Choosing N-representability conditions beyond P, Q and G: 6 electrons in 7 orbitals of the molecule C=C(C)BO with its C2–C3 bond stretched to 2.70 Å

The molecule C₃H₇BO (SMILES C=C(C)BO, with its heavy atoms numbered from the left), with its C2–C3 bond stretched from 1.51 to 2.70 Å. Bond lengths in Å: C1–C2 1.33. We keep 6 electrons in 7 localized RHF/6-31G orbitals, and freeze the other 32. Filled in the mean field: 1 = σ(C1–C2), 2 = σ(C2–C3), 3 = π(C1–C2). Empty: 4 = σ*(C2–C3), 5 = p(B), 6 = π*(C1–C2), 7 = σ*(C1–C2).

H = Σ h_pq E_pq + ½ Σ (pq|rs)(E_pq E_rs − δ_qr E_ps), where E_pq = a_p†a_q + b_p†b_q, and a and b annihilate up and down electrons. Our bounds are for this finite model, defined by these rounded integrals, with h_pq = h_qp, (pq|rs) = (qp|rs) = (rs|pq) and all others zero. Repulsion integrals under 10 were replaced by their mean field. All energies are in millihartree.
h11 = −3236, h22 = −1943, h33 = −2344, h44 = −1910, h55 = −1184, h66 = −2134, h77 = −1915, h12 = −25, h14 = −18, h17 = 103, h24 = −471, h27 = 58, h35 = 194, h36 = 140, h47 = 56, h56 = 32
(11|11) = 756, (11|22) = 320, (11|33) = 502, (11|44) = 376, (11|55) = 252, (11|66) = 521, (11|77) = 681, (22|22) = 416, (22|33) = 284, (22|44) = 428, (22|55) = 211, (22|66) = 296, (22|77) = 318, (33|33) = 436, (33|44) = 320, (33|55) = 253, (33|66) = 458, (33|77) = 486, (44|44) = 476, (44|55) = 219, (44|66) = 341, (44|77) = 378, (55|55) = 465, (55|66) = 248, (55|77) = 253, (66|66) = 505, (66|77) = 528, (77|77) = 666
(12|12) = 17, (13|13) = 61, (14|14) = 23, (16|16) = 26, (17|17) = 145, (24|24) = 159, (26|26) = 10, (27|27) = 13, (34|34) = 10, (35|35) = 21, (36|36) = 137, (37|37) = 26, (46|46) = 14, (47|47) = 23, (67|67) = 42
(11|12) = −14, (11|14) = −20, (11|24) = 140, (11|27) = −25, (11|35) = −64, (11|56) = 12, (22|12) = 17, (22|14) = 19, (22|17) = −52, (22|35) = −20, (22|36) = −65, (22|56) = 18, (33|24) = 105, (33|27) = −11, (33|35) = −43, (33|36) = −10, (44|12) = 16, (44|14) = 18, (44|17) = −73, (44|24) = 23, (44|35) = −28, (44|36) = −82, (44|56) = 24, (55|17) = −28, (55|24) = 56, (55|35) = 42, (55|36) = −44, (55|47) = 15, (55|56) = 10, (66|24) = 117, (66|27) = −12, (66|35) = −51, (77|12) = −12, (77|14) = −16, (77|24) = 141, (77|27) = −19, (77|35) = −60, (77|56) = 11
(12|14) = 19, (12|17) = −14, (12|36) = −12, (12|47) = −15, (13|15) = −17, (13|26) = −10, (13|67) = 46, (14|27) = −11, (14|47) = −18, (15|67) = −13, (16|37) = 26, (17|24) = −43, (17|27) = −10, (17|36) = 107, (17|47) = −10, (17|56) = −28, (23|46) = −10, (24|35) = −14, (24|36) = −43, (24|56) = 14, (26|46) = 11, (27|36) = −11, (27|47) = 15, (34|46) = −11, (36|47) = −11, (36|56) = −32

How cheaply can we bound the energy E of the lowest singlet to within 0.3? The variational 2-RDM (two-electron reduced density matrix) lower bound, or bootstrap, is a semidefinite program. Its unknowns are the one- and two-body moments (expectation values), and it minimizes ⟨H⟩ under conditions that the true state meets. The moments that it finds, the minimizer, need not be those of any state. They can be taken real, and averaged over spin rotations and the changes of orbitals' signs that leave H unchanged. We start with the sum rules ⟨N⟩ = 6, ⟨E_pq N⟩ = 6⟨E_pq⟩ and ⟨S²⟩ = 0, and with ⟨O†O⟩ ≥ 0 for every O that removes two electrons (the P condition), adds two (Q) or moves one (G). At each step we try further conditions, going on to larger ones, up to a limit, if none gains much. We shortlist them by their results, and from that list keep the cheapest that meets the target, or else the cheapest that gains at least two thirds as much as the best.

For orbital 1, say, α1 = a1†a1, β1 = b1†b1, α1′ = 1 − α1, n1 = E11, m1 = 2 − n1, S1 is its spin, and z1, s1 and d1 project on zero, single and double occupation. A configuration lists the number of electrons in each orbital. The upper bound comes from a trial state, here the lowest singlet eigenvector, at −9276.488. Its main configurations, with their weights rounded down, are 2220000 86.8%, 2022000 8.0%, 2200020 2.9%, 1210011 0.68%, 2111010 0.32%, 2002020 0.28%. Numbers are computed in floating point unless they are called proved. Proved bounds are rounded outwards. Unproved energies and gains can be off by 1 in their last digit, as we round them so that they add up. Working uses the printed numbers, an expectation value given without working uses the unrounded moments, and a 0 may be a small number rounded.

Step 1. P, Q and G give −9282.333, which leaves a gap of 5.845. We show a few of the moments, rounded, in units of 10⁻⁴. We mostly pick ones that differ a lot from the trial state's, or that a test below depends on.
moment | meaning | trial state | minimizer
z1 | σ(C1–C2) empty | 31 | 49
m1m2 | holes in σ(C1–C2) times holes in σ(C2–C3) | 37 | 162
m2n4 | holes in σ(C2–C3) times electrons in σ*(C2–C3) | 3445 | 3618
m2n6 | holes in σ(C2–C3) times electrons in π*(C1–C2) | 174 | 330
S1·S3 | spin correlation of σ(C1–C2) and π(C1–C2) | −36 | −47
S1·S6 | spin correlation of σ(C1–C2) and π*(C1–C2) | 19 | 28
E42E63 | electrons from σ(C2–C3) to σ*(C2–C3) and from π(C1–C2) to π*(C1–C2) | 973 | 1326
Against the trial state, the minimizer changes the terms of H that move no electrons by +8.80. Among the others, it saves most on moving two electrons from σ(C2–C3) and π(C1–C2) to σ*(C2–C3) and π*(C1–C2) (−3.03), then two electrons from σ(C1–C2) and π(C1–C2) to π*(C1–C2) and σ*(C1–C2) (−2.29), then a pair from σ(C1–C2) to σ*(C1–C2) (−2.08).
With K = n4 + n5 + n6 + n7 electrons excited, ⟨K(K − 1)⟩/⟨K⟩ would be 1 for double excitations alone. It is 1.13 in the trial state and 1.34 in the minimizer, whose excitations come in larger bunches.

To find the numbered tests, we scan thousands of simple inequalities at the minimizer, and pick a few that it breaks, favouring short ones with a large estimated gain. For contrast, we sometimes add one that it meets.

(1) The spin of σ(C1–C2) can't pair fully with π(C1–C2) and σ*(C1–C2) at once. They have spin j ≤ 1, and its product with a spin ½ is at least −(j + 1)/2. So S1·(S3 + S7) ≥ −s1.
⟨s1 + S1·S3 + S1·S7⟩ = 72 + (−47) + (−41) = −16, which is impossible. The trial state gives 8.3. Mixing in 16/24.3 ≈ 66% of the trial state would repair it, so alone it can close at most that much of the gap.

Erdahl's T2 condition is ⟨O†O + OO†⟩ ≥ 0 for any sum O of products of a creator followed by two annihilators. The three-body terms cancel.
(2) This tests the amplitude for moving a pair from σ(C2–C3) to π(C1–C2) with the T2 operators u = a3†a2a4, v = b2†b3a4 and w = b6†a4b4, writing (u,v) for ⟨u†v + vu†⟩.
(u,u) = ⟨α2α3′α4 + α2′α3α4′⟩ = ⟨α2′ − α2′α3′ − α2′α4 + α3′α4⟩ = 921 − 77 − 913 + 73 = 4
(v,v) = ⟨β2′β3α4 + β2β3′α4′⟩ = ⟨β3′ − β2′β3′ + β2′α4 − β3′α4⟩ = 461 − 77 + 896 − 77 = 1203
(w,w) = ⟨α4β4β6′ + α4′β4′β6⟩ = ⟨β6 + α4β4 − α4β6 − β4β6⟩ = 441 + 891 − 87 − 71 = 1174
(u,v) = ⟨a3†b3†b2a2⟩ = 175
(u,w) = ⟨−a2†b6†b4a3⟩ = −161
(v,w) = ⟨−b3†b6†b4b2⟩ = 3
For O = 9u − v + w, (O,O) = 81(4) + 1203 + 1174 − 18(175) + 18(−161) − 2(3) = −3353, which is impossible. The trial state gives 1082. So alone it can close at most 3353/4435 ≈ 76% of the gap.

(3) The spin of π*(C1–C2) can couple to σ(C1–C2) only while that holds one electron, and S1·S6 is −¾ in a singlet and ¼ in a triplet. So S1·S6 ≤ ¼ s1.
⟨¼ s1 − S1·S6⟩ = ¼(72) − 28 = −10, which is impossible. The trial state gives 2.9. So alone it can close at most 10/12.9 ≈ 78% of the gap.

(4) Let T = S1 + S2 + S3, the spin of σ(C1–C2), σ(C2–C3) and π(C1–C2), and X = s3 − s1 − s2. If just 3 is singly occupied, X = 1 and a spin is left over, so T² ≥ ¾. Otherwise X ≤ 0. So T² ≥ ¾X.
⟨T² − ¾X⟩ = ⟨(3/2) s1 + (3/2) s2 + 2 S1·S2 + 2 S1·S3 + 2 S2·S3⟩ = (3/2)(72) + (3/2)(42) + 2(−9) + 2(−47) + 2(−14) = 31, so it holds. The trial state gives 95.

T1 is like T2, but for products of three annihilators. T2′ extends T2 by letting each of its two squares add its own single annihilators, on any of the same orbitals, to O. Braces limit O to some orbitals. Three sets in braces give the orbitals for each of O's three factors. Doublet or quartet limits O to that spin. We can ask that a few orbitals have a positive reduced density matrix, with only the electron numbers and spins that the other orbitals can complete. Its higher moments are new unknowns, shared with any other condition on those orbitals.
A condition's cost is its number of Lagrange multipliers: one for an equation or inequality, and r(r + 1)/2 for each spin block with r rows, which makes 3724 for P, Q and G. Its least eigenvalue is that of its matrix at the current minimizer, in the moments' units, with a row for each distinct product of operators. Its gain is the rise in the bound when we add it and solve again. A density matrix has a row for each allowed state. Higher moments are chosen to make the least eigenvalue as large as possible, even where kept conditions share them.
To search for good orbitals for a type of condition, we estimate the gains of many choices, solve with up to three of the most promising, and list the best. Other candidates may just take the orbitals of a numbered test. In all we solve with 18 conditions, and list 11.
condition | cost | least eigenvalue | gain
(2) alone | 1 | – | 0.317
(1) alone | 1 | – | 0.065
(3) alone | 1 | – | 0.085
(3) for every choice of orbitals | 42 | – | 0.097
density matrix of {2,3,4} | 105 | −3.7 | 0.424
(1) for every choice of orbitals | 105 | – | 0.118
T2′ on {3,6}†{2,4}{2,4} | 139 | −64 | 0.373
T2 on {2,3,6}†{4}{2,3,4} | 141 | −77 | 0.496
quartet T2 on {2,3,4,6} | 300 | −79 | 0.832
T2 on {2,3,4} | 423 | −37 | 0.287
T1 on {4,6}{2,3,4,5}{2,3,5,6} | 573 | −83 | 0.803
We keep quartet T2 on {2,3,4,6}, and the gap falls to 5.013.

Step 2.
moment | meaning | trial state | minimizer
d7 | σ*(C1–C2) doubly occupied | 30 | 50
m1m2 | holes in σ(C1–C2) times holes in σ(C2–C3) | 37 | 170
m1n4 | holes in σ(C1–C2) times electrons in σ*(C2–C3) | 40 | 156
m1n7 | holes in σ(C1–C2) times electrons in σ*(C1–C2) | 201 | 265
E42E63 | electrons from σ(C2–C3) to σ*(C2–C3) and from π(C1–C2) to π*(C1–C2) | 973 | 1240

(5) The spin of π(C1–C2) can couple to σ*(C1–C2) only while that holds one electron. So S3·S7 ≤ ¼ s7.
⟨¼ s7 − S3·S7⟩ = ¼(72) − 26 = −8, which is impossible. The trial state gives 4.

(6) X = α4 + α7 + β7 − α1′ − β1′ takes integer values, so X(X − 1) ≥ 0.
⟨½X(X − 1)⟩ = ⟨α1′ + β1′ + α1′β1′ − α1′α4 − β1′α4 − α1′α7 − β1′α7 − α1′β7 − β1′β7 + α4α7 + α4β7 + α7β7⟩ = 86 + 86 + 49 − 37 − 41 − 80 − 53 − 53 − 80 + 27 + 31 + 50 = −15, which is impossible. The trial state gives 8.7. So alone it can close at most 15/23.7 ≈ 63% of the gap.

We solve with 15 conditions, and list 9.
condition | cost | least eigenvalue | gain
(6) alone | 1 | – | 0.018
density matrix of {3,7} | 15 | −3.9 | 0.032
density matrix of {1,2,7} | 105 | −1.5 | 0.236
density matrix of {1,4,7} | 105 | −0.97 | 0.119
T1 on {1,7}{1,2,4}{2,4,7} | 181 | −36 | 0.956
quartet T2 on {1,2,4,7} | 300 | −30 | 0.658
T2 on {1,6,7} | 423 | −11 | 0.116
T1 on {4,6}{2,3,4,5}{2,3,5,6} | 573 | −6.1 | 0.066
T2′ on {1,7}†{2,4}{1,2,4,7} | 583 | −38 | 0.708
The last addition has cut the gain of T1 on {4,6}{2,3,4,5}{2,3,5,6} from 0.803 to 0.066. We keep T1 on {1,7}{1,2,4}{2,4,7}, and the gap falls to 4.057.

Step 3.
moment | meaning | trial state | minimizer
m3 | holes in π(C1–C2) | 809 | 894
n5 | electrons in p(B) | 30 | 62
z1 | σ(C1–C2) empty | 31 | 47
S1·S5 | spin correlation of σ(C1–C2) and p(B) | 0 | 7
E42E63 | electrons from σ(C2–C3) to σ*(C2–C3) and from π(C1–C2) to π*(C1–C2) | 973 | 1216

(7) This tests the spins and occupations of σ(C1–C2), π(C1–C2) and σ*(C1–C2) with the T2 operators u = b1†a1a3, v = b5†a3a5, w = b6†a3a6 and x = b7†a3a7.
(u,u) = ⟨α1β1′α3 + α1′β1α3′⟩ = ⟨β1′ − α1′β1′ + α1′α3′ − β1′α3′⟩ = 83 − 47 + 15 − 42 = 9
(v,v) = ⟨α3α5β5′ + α3′α5′β5⟩ = ⟨α5 − α3′α5 + α3′β5 − α5β5⟩ = 31 − 31 + 26 − 12 = 14
(w,w) = ⟨α3α6β6′ + α3′α6′β6⟩ = ⟨α6 − α3′α6 + α3′β6 − α6β6⟩ = 423 − 406 + 366 − 352 = 31
(x,x) = ⟨α3α7β7′ + α3′α7′β7⟩ = ⟨α7 − α3′α7 + α3′β7 − α7β7⟩ = 83 − 24 + 42 − 41 = 60
(u,v) = ⟨a1†b5†b1a5⟩ = −4
(u,w) = ⟨a1†b6†b1a6⟩ = −19
(u,x) = ⟨a1†b7†b1a7⟩ = 28
(v,w) = ⟨−a5†b6†b5a6⟩ = −14
(v,x) = ⟨−a5†b7†b5a7⟩ = 5
(w,x) = ⟨−a6†b7†b6a7⟩ = −28
For O = 6u + 3v + 2w − 2x, (O,O) = 36(9) + 9(14) + 4(31) + 4(60) + 36(−4) + 24(−19) − 24(28) + 12(−14) − 12(5) − 8(−28) = −462, which is impossible. The trial state gives 222. So alone it can close at most 462/684 ≈ 68% of the gap.

We solve with 34 conditions, and list 12. From a long list like this one we also drop some at random, but never the best of all.
condition | cost | least eigenvalue | gain
(7) alone | 1 | – | 0.110
(7) with any coefficients | 10 | −9.9 | 0.110
T2 on {1,6} | 39 | −3.2 | 0.003
density matrix of {3,5,7} | 105 | −0.99 | 0.171
T1 on {1,3,6}{1,6,7}{1,6,7} | 163 | −11 | 0.249
quartet T2 on {1,6,7}†{1,6,7}{3,6,7} | 171 | −8.2 | 0.112
density matrices of {1,5,6}, {1,5,7}, {1,6,7} and {3,5,7} | 420 | −1.3 | 0.332
T2′ on {1,3,6,7}†{1}{3,6,7} | 606 | −11 | 0.135
T1 on {1,3,5,6,7} | 875 | −13 | 0.602
density matrix of {1,3,6,7} | 902 | −0.37 | 0.530
T1 on {1,2,3,4,6,7} | 2695 | −20 | 1.235
quartet T2 on {1,2,3,4,5,7}†{1,3,4,6,7}{2,3,4,6,7} | 4095 | −16 | 1.067
We keep T1 on {1,2,3,4,6,7}, and the gap falls to 2.822.

Step 4.
moment | meaning | trial state | minimizer
m3 | holes in π(C1–C2) | 809 | 876
n5 | electrons in p(B) | 30 | 60
m3n5 | holes in π(C1–C2) times electrons in p(B) | 55 | 105
n5n7 | electrons in p(B) times electrons in σ*(C1–C2) | 1 | 40
E42E63 | electrons from σ(C2–C3) to σ*(C2–C3) and from π(C1–C2) to π*(C1–C2) | 973 | 1209
Against the trial state, the minimizer changes the terms of H that move no electrons by +5.00. Among the others, it saves most on moving two electrons from σ(C2–C3) and π(C1–C2) to σ*(C2–C3) and π*(C1–C2) (−2.03), then a pair from π(C1–C2) to π*(C1–C2) (−1.36), then two electrons from σ(C1–C2) and π(C1–C2) to π*(C1–C2) and σ*(C1–C2) (−1.15).

(8) This tests the amplitude for moving two electrons from σ(C1–C2) and π(C1–C2) to π*(C1–C2) and σ*(C1–C2) with the T2 operators u = b7†a3b5, v = a7†a3a5, w = b7†b3a5 and x = b1†b5a6.
(u,u) = ⟨α3β5β7′ + α3′β5′β7⟩ = ⟨β5 − α3′β5 + α3′β7 − β5β7⟩ = 30 − 23 + 33 − 12 = 28
(v,v) = ⟨α3α5α7′ + α3′α5′α7⟩ = ⟨α5 − α3′α5 + α3′α7 − α5α7⟩ = 30 − 29 + 19 − 12 = 8
(w,w) = ⟨β3α5β7′ + β3′α5′β7⟩ = ⟨α5 − β3′α5 + β3′β7 − α5β7⟩ = 30 − 23 + 19 − 7 = 19
(x,x) = ⟨β1′β5α6 + β1β5′α6′⟩ = ⟨1 − β1′ − β5 − α6 + β1′β5 + β1′α6 + β5α6⟩ = 10000 − 81 − 30 − 416 + 9 + 33 + 17 = 9532
(u,v) = ⟨a5†b7†b5a7⟩ = −5
(u,w) = ⟨−a3†b5†b3a5⟩ = −6
(u,x) = ⟨a6†b7†b1a3⟩ = −522
(v,w) = ⟨a3†b7†b3a7⟩ = −15
(v,x) = 0
(w,x) = 0
For O = 17u + 14v + 12w + x, (O,O) = 289(28) + 196(8) + 144(19) + 9532 + 476(−5) + 408(−6) + 34(−522) + 336(−15) + 28(0) + 24(0) = −5688, which is impossible. The trial state gives 3354. So alone it can close at most 5688/9042 ≈ 63% of the gap.

We solve with 11 conditions, and list 7.
condition | cost | least eigenvalue | gain
(8) alone | 1 | – | 0.080
T2 on {1,7}†{5}{3,6} | 46 | −11 | 0.091
T2′ on {3,5,6}†{1,7}{5,6} | 673 | −9.9 | 0.108
quartet T2 on {1,3,5,6,7}†{1,3,7}{3,5,6,7} | 1035 | −8.9 | 0.223
T1 on {1,2,3,5}{1,2,3,6}{1,2,4,6,7} | 3786 | −11 | 0.327
all of T1 | 6958 | −15 | 0.861
T2′ on {2,3,4,5,6,7}†{2,3,4}{2,4,5,6} | 10263 | −26 | 0.531
We keep all of T1, and the gap falls to 1.961.

Step 5.
moment | meaning | trial state | minimizer
m2m3 | holes in σ(C2–C3) times holes in π(C1–C2) | 180 | 97
m2n6 | holes in σ(C2–C3) times electrons in π*(C1–C2) | 174 | 89
n4n6 | electrons in σ*(C2–C3) times electrons in π*(C1–C2) | 171 | 90
E42E63 | electrons from σ(C2–C3) to σ*(C2–C3) and from π(C1–C2) to π*(C1–C2) | 973 | 1167
E71E63 | electrons from σ(C1–C2) to σ*(C1–C2) and from π(C1–C2) to π*(C1–C2) | −1526 | −1576

We solve with 8 conditions, and list 7.
condition | cost | least eigenvalue | gain
density matrix of {1,2,4,7} | 902 | −0.15 | 0.125
quartet T2 on {1,2,4,5,6,7}†{1,3,4,5,6,7}{2,3,4,5,6,7} | 8001 | −5.6 | 0.204
T2′ on {1,2,3,4,7}†{1,2,3}{1,4,6,7} | 9668 | −7.0 | 0.141
T2′ on {2,3,4,5,6,7}†{2,3,4}{2,4,5,6} | 10263 | −15 | 0.172
T2′ on {2,3,4,5,6} | 10455 | −14 | 0.129
T2′ on {1,2,3,4,6,7}†{1,3,4,6}{1,2,3,4,6,7} | 24480 | −19 | 0.733
T2 on {1,2,3,4,6,7}†{1,2,3,4,6}{2,3,4,6,7} | 25005 | −16 | 0.342
We keep T2′ on {1,2,3,4,6,7}†{1,3,4,6}{1,2,3,4,6,7}, and the gap falls to 1.228.

Step 6.
moment | meaning | trial state | minimizer
m3 | holes in π(C1–C2) | 809 | 849
n5 | electrons in p(B) | 30 | 47
n4n6 | electrons in σ*(C2–C3) times electrons in π*(C1–C2) | 171 | 133
E63² | a pair from π(C1–C2) to π*(C1–C2) | −3507 | −3547
E42E63 | electrons from σ(C2–C3) to σ*(C2–C3) and from π(C1–C2) to π*(C1–C2) | 973 | 1057

We solve with 5 conditions, and list 4.
condition | cost | least eigenvalue | gain
density matrix of {1,2,3,4} | 902 | 0 | 0.000
T2′ on {2,3,4,5,6,7}†{2,4}{1,2,3,4,5,7} | 10530 | −17 | 0.227
T2 on {1,2,3,4,6,7}†{1,2,3,4,6}{2,3,4,6,7} | 25005 | −1.2 | 0.011
all of T2 | 69874 | −20 | 0.980
We keep all of T2, and the gap falls to 0.248.

These six additions cost 104488, and meet the target. Leaving out each addition in turn would lose 0.000, 0.000, 0.000, 0.000, 0.000 and 0.980. So T2′ on {1,2,3,4,6,7}†{1,3,4,6}{1,2,3,4,6,7}, the costliest that the target can spare, could now be dropped, which would save 24480 and leave a gap of 0.248. For comparison, P, Q and G would leave 1.961 with all of T1 at a cost of 6958, or 0.249 with all of T2′ at a cost of 74781.

For the conditions that we kept, the Lagrange multipliers write H as a constant plus terms with nonnegative expectation values (a sum-of-squares certificate, too long to print). Rounding them and the trial state, checking in exact arithmetic and rounding the result outwards proves −9276.737 ≤ E ≤ −9276.487.
Evaluating the certificate in the trial state shows where the remaining gap is, rounded so as to add up: 0.002 in P, 0.052 in G, 0.002 in all of T1 and 0.192 in all of T2. The other conditions have under 0.001 each.